The Lipkin–Meshkov–Glick model with 8 fermions: bounds from sums of squares

Eight fermions occupy two 8-fold levels a distance 8 apart, in the multiplet of largest quasi-spin. They have the pair-scattering term −(S₊² + S₋²)/2 and a one-body mixing −0.4 S_x. On the 9 states of S = 4, with [S_x, S_y] = iS_z,
H = −S_x² + S_y² − 0.4 S_x + 8 S_z.
Bound the lowest eigenvalue E.

Bounds are rounded outwards (lower ones down, upper ones up). Gaps and percentages come from the printed numbers, unless stated otherwise.

A coherent state along the unit vector n has ⟨S_x²⟩ = 14 n_x² + 2, so ⟨H⟩ = −14 n_x² + 14 n_y² − 1.6 n_x + 32 n_z. At n = (0.29, 0, −√0.9159), E ≤ −32.26. At the unrounded minimum the curvatures of ⟨H⟩/S are 1.966 and 15.37, so harmonic fluctuations would lower its −32.266 by (√15.37 − √1.966)²/4, to −33.851 (uncertified). With m the projection on the unrounded best n, the states m = 3 and 2 lie 8.67 and 17.1 above m = 4, and |⟨4|H|2⟩| ≈ 5.06. Mixing m ≥ 2 gives E ≤ −33.663 and m ≥ 0 gives E ≤ −33.927.

Berezin–Lieb. H is an integral over coherent-state projectors, which resolve the identity, of a function found by S_x → 5 n_x and S_x² → 5·5.5 n_x² − 2.5. So E is at least that function's minimum on the sphere. The function is −27.5 n_x² + 27.5 n_y² − 2 n_x + 40 n_z. Adding 28.875 (n² − 1) and completing squares, E ≥ −28.875 − 1²/1.375 − 20²/28.875 ≥ −43.46.

Real squares. Adding 1.08 times the Casimir S_x² + S_y² + S_z² = 20 gives H + 21.6 = 0.08 S_x² + 2.08 S_y² + 1.08 S_z² − 0.4 S_x + 8 S_z. Completing each square, E ≥ −21.6 − 0.2²/0.08 − 4²/1.08 ≥ −36.92. Equality would need the sharp values S_x = 2.5, S_y = 0 and S_z ≈ −3.70, against ΔS_x ΔS_y ≥ |⟨S_z⟩|/2 ≈ 1.85.

Complex squares are positive too, and bring in the commutators:
A = 0.1 S_x − 0.44 iS_y − 0.02, A†A = 0.01 S_x² + 0.1936 S_y² − 0.004 S_x + 0.044 S_z + 0.0004,
B = 1.1 S_z − 0.36 iS_y + 3.78, B†B = 0.1296 S_y² + 1.21 S_z² − 0.396 S_x + 8.316 S_z + 14.2884.
With 1.1 times the Casimir,
H + 22 = 0.1 S_x² + 2.1 S_y² + 1.1 S_z² − 0.4 S_x + 8 S_z = A†A/0.1 + B†B/1.1 + r S_y² − 0.02²/0.1 − 3.78²/1.1,
where r = 2.1 − 0.44²/0.1 − 0.36²/1.1 ≈ 0.046 > 0. So E ≥ −22 − 0.02²/0.1 − 3.78²/1.1 ≥ −35.00.

Diagonalization gives E ≤ −33.98173, which is about 1.72 below the best coherent state's −32.266. Gaps are shares of that 1.72. The ground state's unrounded moments give ⟨A†A/0.1⟩ ≈ 0.37, ⟨B†B/1.1⟩ ≈ 0.61 and ⟨r S_y²⟩ ≈ 0.037. The harmonic estimate is too high by 7.6%. The best sums of squares of polynomials of degree d in the spin give these bounds, beside the (uncertified) moments of their dual solutions. Each row has its own certificate, which isn't printed, so d = 1 can beat the rounded squares above.
d | operators | E ≥ | gap | ⟨S_x²⟩ | ⟨S_y²⟩ | ⟨S_z²⟩ | ⟨S_x⟩ | ⟨S_z⟩ | time
1 | 4 | −34.97527 | 58% | 7.76 | 0.38 | 11.86 | 0.25 | −3.44 | 10 ms
2 | 9 | −33.98206 | 0.019% | 4.88 | 0.79 | 14.33 | 0.60 | −3.71 | 40 ms
3 | 16 | −33.98174 | 0.00058% | 4.88 | 0.79 | 14.33 | 0.60 | −3.71 | 0.2 s
exact | – | −33.98174 | – | 4.88 | 0.79 | 14.33 | 0.60 | −3.71 | –

For other spins, with the linear terms multiplied by S/4, the energy, that scale and each method's gap are below. The row S = 4 uses the figures above, and the others unrounded ones.
S | E ≤ | scale | Berezin–Lieb | real squares | d = 1 | d = 2
2 | −8.73 | 0.699 | 814% | 224% | 102% | ≤0.01%
4 | −33.98 | 1.72 | 551% | 171% | 58% | 0.019%
8 | −133.18 | 3.69 | 464% | 157% | 33% | 0.018%
16 | −526.45 | 7.28 | 452% | 163% | 12% | ≤0.01%